Heisenberg triangular prism of six spins with a staggered mode

With Pauli matrices X, Y, Z, and no cut-off on the quanta, whose energy is the unit,
H = h + a†a + gV(a + a†), g = 0.4,
h = 0.5(X₁X₂ + Y₁Y₂ + Z₁Z₂ + X₁X₃ + Y₁Y₃ + Z₁Z₃ + X₁X₄ + Y₁Y₄ + Z₁Z₄ + X₂X₃ + Y₂Y₃ + Z₂Z₃ + X₂X₅ + Y₂Y₅ + Z₂Z₅ + X₃X₆ + Y₃Y₆ + Z₃Z₆ + X₄X₅ + Y₄Y₅ + Z₄Z₅ + X₄X₆ + Y₄Y₆ + Z₄Z₆ + X₅X₆ + Y₅Y₆ + Z₅Z₆),
V = Z₁ − Z₂ − Z₃ − Z₄ + Z₅ + Z₆.
Enclose the lowest energy E.

Bounds are rounded outwards (lower ones down, upper ones up). Gaps come from the printed numbers.

h has the lowest level −6.106. With |A|² = A†A, dropping |a + gV|² leaves h − 0.16V² ≥ −9.561, where
V² = 6 − 2(Z₁Z₂ + Z₁Z₃ + Z₁Z₄ − Z₁Z₅ − Z₁Z₆ − Z₂Z₃ − Z₂Z₄ + Z₂Z₅ + Z₂Z₆ − Z₃Z₄ + Z₃Z₅ + Z₃Z₆ + Z₄Z₅ + Z₄Z₆ − Z₅Z₆).
The bound ignores the commutators
C = [h, V] = 2i(X₁Y₂ − Y₁X₂ + X₁Y₃ − Y₁X₃ + X₁Y₄ − Y₁X₄ − X₂Y₅ + Y₂X₅ − X₃Y₆ + Y₃X₆ − X₄Y₅ + Y₄X₅ − X₄Y₆ + Y₄X₆),
D = [V, C] = −8(X₁X₂ + Y₁Y₂ + X₁X₃ + Y₁Y₃ + X₁X₄ + Y₁Y₄ + X₂X₅ + Y₂Y₅ + X₃X₆ + Y₃Y₆ + X₄X₅ + Y₄Y₅ + X₄X₆ + Y₄Y₆),
C†C = 56 − 8(Z₁Z₂ + Z₁Z₃ + Z₁Z₄ − X₂X₃ − Y₂Y₃ + Z₂Z₅ + Z₃Z₆ + Z₄Z₅ + Z₄Z₆ − X₅X₆ − Y₅Y₆) + 16(X₁X₅ + Y₁Y₅ + X₁X₆ + Y₁Y₆ + X₂X₄ + Y₂Y₄ + X₃X₄ + Y₃Y₄) − 8(X₁X₂Y₃Y₅ − X₁Y₂Y₃X₅ − Y₁X₂X₃Y₅ + Y₁Y₂X₃X₅ + X₁Y₂X₃Y₆ − X₁Y₂Y₃X₆ − Y₁X₂X₃Y₆ + Y₁X₂Y₃X₆ + X₁X₂Y₄Y₅ + X₁Y₂X₄Y₅ + Y₁X₂Y₄X₅ + Y₁Y₂X₄X₅ + X₁Y₂X₄Y₆ − X₁Y₂Y₄X₆ − Y₁X₂X₄Y₆ + Y₁X₂Y₄X₆ + X₁Y₃X₄Y₅ − X₁Y₃Y₄X₅ − Y₁X₃X₄Y₅ + Y₁X₃Y₄X₅ + X₁X₃Y₄Y₆ + X₁Y₃X₄Y₆ + Y₁X₃Y₄X₆ + Y₁Y₃X₄X₆ − X₂X₃Y₅Y₆ + X₂Y₃Y₅X₆ + Y₂X₃X₅Y₆ − Y₂Y₃X₅X₆ − X₂X₄Y₅Y₆ + X₂Y₄Y₅X₆ + Y₂X₄X₅Y₆ − Y₂Y₄X₅X₆ − X₃X₄Y₅Y₆ + X₃Y₄X₅Y₆ + Y₃X₄Y₅X₆ − Y₃Y₄X₅X₆) + 16(X₁Y₂Y₄X₅ + Y₁X₂X₄Y₅ + X₁Y₃Y₄X₆ + Y₁X₃X₄Y₆).

Eigenstates have ⟨[H, Va]⟩ = ⟨(C − V)a − gV²⟩ = 0. Adding cg times this and its adjoint turns the square into |a + g(1 − c)V − gcC|², and leaves h − g²[(1 + c²)V² − c(1 − c)D + c²C†C]. Its lowest level, a lower bound on E for any c, is at least −9.384 at c = 0.03, −9.292 at 0.05, −9.158 at 0.1, −9.332 at 0.15 and −9.825 at 0.2 (near the best of eleven values tried, 30 ms in all). For c = 0.1 the operator is
h − 0.1616V² + 0.0144D − 0.0016C†C.

The adiabatic bound works with the coordinate q = (a + a†)/2 instead. The zero-point energy of an oscillator of frequency κ gives a†a ≥ (1 − κ²)q² − (1 − κ)/2, and what is left can be minimized at each q. The lowest level of h + 0.8qV is concave in q, so it lies above its chords, and its slope is at most 4.8 in size. At q = 0, ±0.4, …, ±2.8 it is at least −6.106, −6.652, −7.904, −9.46, −11.156, −12.924, −14.734, −16.57. With κ = 0.05 the worst piece is −3.874 − 4.525q + 0.9975q² − 0.475, at q ≈ 2.268, so E ≥ −9.481. A finer and wider grid gives −9.477 at κ = 0.05, and a coherent state at q = 2.3 gives E ≤ −8.987.

Ritz gives −6.723 with 1 quantum, −7.222 with 2, −8.075 with 4, −8.842 with 8 and −9.01225 with 16. From below, E ≥ x if every 64×64 pivot Fₙ = h + n − x − (n + 1)g²VFₙ₊₁⁻¹V is positive, where a completed square shows Fₙ ≥ n/2 for large n. With that and Ritz at 40 quanta, E is in [−9.0125648, −9.0125647] (0.2 s). Relative to the shift from h's level (≈ 2.91) the gaps are 19% (square), 5.0% (commutator) and 16% (adiabatic).

uncertified means | h | V² | D | C†C
lowest level at c = 0 | −4.88 | 29.22 | 41.65 | 46.03
at c = 0.1 | −4.35 | 32.02 | 31.46 | 54.37
Ritz state, with ⟨a†a⟩ ≈ 5.1 | −3.88 | 33.19 | 23.86 | 110.08

As g varies, with the lower bounds on the left:
g | square | commutator (c) | adiabatic (κ) | E | coherent state
0.1 | −6.237 | −6.179 (0.2) | −6.170 (0.88) | [−6.149, −6.148] | −6.105
0.2 | −6.696 | −6.448 (0.2) | −6.418 (0.45) | [−6.317, −6.316] | −6.105
0.3 | −7.705 | −7.228 (0.2) | −7.379 (0.1) | [−6.999, −6.998] | −6.904
0.4 | −9.561 | −9.158 (0.1) | −9.477 (0.05) | [−9.013, −9.012] | −8.987
0.6 | −16.073 | −15.876 (0.05) | −16.321 (0) | [−15.827, −15.826] | −15.817
0.8 | −25.886 | −25.780 (0.03) | −26.253 (0) | [−25.755, −25.754] | −25.751